Which solvable potential comes closest to a Coulomb potential with core polarization?

In the continuum in three dimensions, H = −½∇² + V(r) in atomic units, with V(r) = −1/r − 10/(r² + 4)². With n radial nodes, bound the levels (n = 2, ℓ = 1), (n = 0, ℓ = 4), (n = 3, ℓ = 0) and (n = 0, ℓ = 6) by pointwise comparison with solvable potentials. Errors, in brackets, are relative to the binding energy.

Bounds are rounded outwards (lower ones down, upper ones up). Errors and the gap come from the printed numbers.

Let U be V plus the centrifugal term. If U − W ≥ c everywhere, min–max puts each level above c plus W's level, and U − W ≤ c puts it below. Each c is proved in interval arithmetic, for rounded parameters. Only some of the forms tried are listed. On each side the last is the best, leaving aside any that barely improves on a simpler one or whose fitted range far exceeds the state's radius. Errors are measured from the middle of the node count's interval.

For n = 2, ℓ = 1, U = −1/r − 10/(r² + 4)² + 1/r², and a validated node count gives −0.03592 < E < −0.03591.
- The Kratzer form, W = ½[s(s − 1)/r² − b/r], has the level ½[−b²/(2n + 2s)²]. With s = 1.4 and b = 1.91: W = 0.28/r² − 0.955/r and U − W ≥ −0.00072, tightest at r ≈ 31. Adding ½[−(1.91/6.8)²] ≈ −0.03945 gives E ≥ −0.0402 (12%).
- The Eckart form, W = ½[s(s − 1)α²/sinh²(αr) − bα coth(αr)], has the level ½[−b²/(2n + 2s)² − α²(n + s)²] if b > 2α(n + s)². With α = 0.039, s = 1.71 and b = 2.32: W = 0.00092332305/sinh²(0.039r) − 0.04524 coth(0.039r) and U − W ≥ 0.02049, tightest at r ≈ 1.7 and 19. Adding ½[−(2.32/7.42)² − 0.14469²] ≈ −0.05935 gives E ≥ −0.0389 (8.3%).
- The oscillator form, W = ½[s(s − 1)/r² + b²r²], has the level ½[b(4n + 2s + 1)]. With s = 2 and b = 0.00372: W = 1/r² + 0.0000069192r² and U − W ≤ −0.03601, tightest at r ≈ 42. Adding ½[0.00372·13] ≈ 0.02418 gives E ≤ −0.0118 (67%).
- Coulomb, with s = 2 and b = 2: W = 1/r² − 1/r and U − W ≤ 0, tightest at r = ∞. Adding ½[−(2/8)²] ≈ −0.03125 gives E ≤ −0.0312 (13%).
- From above, the search found no gain from moving s away from 2 in the oscillator form.
The gap is 21%. This is how far the two best curves lie from U:
r | 2.6 | 13 | 21 | 27 | 34
probability inside r | 2% | 15% | 53% | 86% | 98%
Eckart, below | 0.01464 | 0.00162 | 0.00007 | 0.00102 | 0.00276
Coulomb, above | 0.08637 | 0.00033 | 0.00005 | 0.00002 | 0.00001

For n = 0, ℓ = 4, U = −1/r − 10/(r² + 4)² + 10/r², and a validated node count gives −0.0200495 < E < −0.0200494.
- Kratzer, with s = 4.83 and b = 1.88: W = 9.24945/r² − 0.94/r and U − W ≥ −0.001227, tightest at r ≈ 24. Adding ½[−(1.88/9.66)²] ≈ −0.018938 gives E ≥ −0.02017 (0.60%).
- Coulomb, with s = 5 and b = 2: W = 10/r² − 1/r and U − W ≤ 0, tightest at r = ∞. Adding ½[−(2/10)²] ≈ −0.0200000 gives E ≤ −0.020000 (0.25%).
- Kratzer, with s = 5.01 and b = 2.01: W = 10.04505/r² − 1.005/r and U − W ≤ 0.0001051, tightest at r ≈ 28. Adding ½[−(2.01/10.02)²] ≈ −0.0201199 gives E ≤ −0.020014 (0.18%).

For n = 3, ℓ = 0, U = −1/r − 10/(r² + 4)², and a validated node count gives −0.03520 < E < −0.03519.
- Eckart, with α = 0.055, s = 1 and b = 2.93: W = −0.080575 coth(0.055r) and U − W ≥ 0.05059, tightest at r ≈ 1.3 and 20. Adding ½[−(2.93/8)² − 0.22²] ≈ −0.09127 gives E ≥ −0.0407 (16%).
- Coulomb, with s = 1 and b = 2: W = −1/r and U − W ≤ 0, tightest at r = ∞. Adding ½[−(2/8)²] ≈ −0.03125 gives E ≤ −0.0312 (11%).

For n = 0, ℓ = 6, U = −1/r − 10/(r² + 4)² + 21/r², and a validated node count gives −0.01020684 < E < −0.01020683.
- Kratzer, with s = 6.89 and b = 1.94: W = 20.29105/r² − 0.97/r and U − W ≥ −0.0003195, tightest at r ≈ 47. Adding ½[−(1.94/13.78)²] ≈ −0.0099100 gives E ≥ −0.010230 (0.23%).
- Oscillator, with s = 7 and b = 0.00232: W = 21/r² + 0.0000026912r² and U − W ≤ −0.02628, tightest at r ≈ 57. Adding ½[0.00232·15] ≈ 0.01740 gives E ≤ −0.0088 (14%).
- Coulomb, with s = 7 and b = 2: W = 21/r² − 1/r and U − W ≤ 0, tightest at r = ∞. Adding ½[−(2/14)²] ≈ −0.01020408 gives E ≤ −0.0102040 (0.028%).

By these comparisons, the step from (n = 2, ℓ = 1) up to (n = 3, ℓ = 0) is between −0.010 and 0.008, which leaves their order open.